IMS localization for a quartic double well

A particle on the line has H = −d²/dx² + V with V = 2x⁴ − x³/4 − 25x² (ħ²/2m = 1). E₀ is its lowest energy. Bound E₀ from below by treating each well separately.

Bounds are rounded outwards (lower ones down, upper ones up), and the cost α′² is rounded up. Gaps and percentages come from the rounded numbers as printed.

Let J₊ = sin α and J₋ = cos α, where α rises linearly from 0 to π/2 across |x| < L. Then H = ΣJ(H − α′²)J. On each piece, −d²/dx² ≥ W′ − W² can use its own W; put U = V + W′ − W². With L = 1/4, the cost inside is α′² = π² < 10.

Right piece. W = 3x − 15/2 gives U = 2x⁴ − x³/4 − 34x² + 45x − 213/4. For x = 1/4 + t with t ≥ 0, U = 2t⁴ + 7t³/4 − 535t²/16 + 1797t/64 − 11295/256, and
  U + 317/4 = t(t − 23/10)²(2t + 219/20) + (2541/400)(t − 47/20)² + 3t/320 + 1889/40000 ≥ 0
For |x| ≤ 1/4,
  U + 533/8 = 2x⁴ − x³/4 − 34x² + 45x + 107/8 = (x + 1/4)[(1/4 − x)[(x + 1/4)(3/4 − 2x) + 539/16] + 2879/64] + 3/256 ≥ 0
The piece's bound is min(−317/4, −533/8 − 10) = −317/4.

Left piece. W = 3x + 7 gives U = 2x⁴ − x³/4 − 34x² − 42x − 46. For x = −1/4 − t with t ≥ 0, U = 2t⁴ + 9t³/4 − 529t²/16 + 1611t/64 − 9629/256, and
  U + 4655/64 = (t − 9/4)²(2t² + 401t/36 + 111/16) + t³/9 ≥ 0
For |x| ≤ 1/4,
  U + 469/8 = 2x⁴ − x³/4 − 34x² − 42x + 101/8 = (1/4 − x)[(x + 1/4)[(x + 1/4)(3/4 − 2x) + 539/16] + 2689/64] + 1/256 ≥ 0
The piece's bound is min(−4655/64, −469/8 − 10) = −4655/64. Hence E₀ ≥ −317/4 = −79.25.

Upper bound. The mean energy of any trial state is at least E₀. Take ψ = φ = e^(−15(x − 5/2)²/4), so that ψ′/φ = 75/4 − 15x/2. Averaging over the normalized φ², x is Gaussian with mean 5/2 and variance 1/15, so ⟨x⟩ = 5/2, ⟨x²⟩ = 379/60, ⟨x³⟩ = 129/8 and ⟨x⁴⟩ = 49891/1200. Then
  kinetic = ⟨225x²/4 − 1125x/4 + 5625/16⟩ = 5685/16 − 5625/8 + 5625/16 = 15/4
  potential = ⟨2x⁴ − x³/4 − 25x²⟩ = 49891/600 − 129/32 − 1895/12 = −63037/800
and E₀ ≤ 15/4 − 63037/800 = −60037/800 < −75.046.

So −79.250 ≤ E₀ ≤ −75.046, a gap of 60% of the zero-point energy (7.06). Numerically (uncertified) E₀ ≈ −75.0848. On the same scale the lower bound misses it by 59%, and the upper by 0.55%. One linear W for the whole line would reach about −81.576 (uncertified).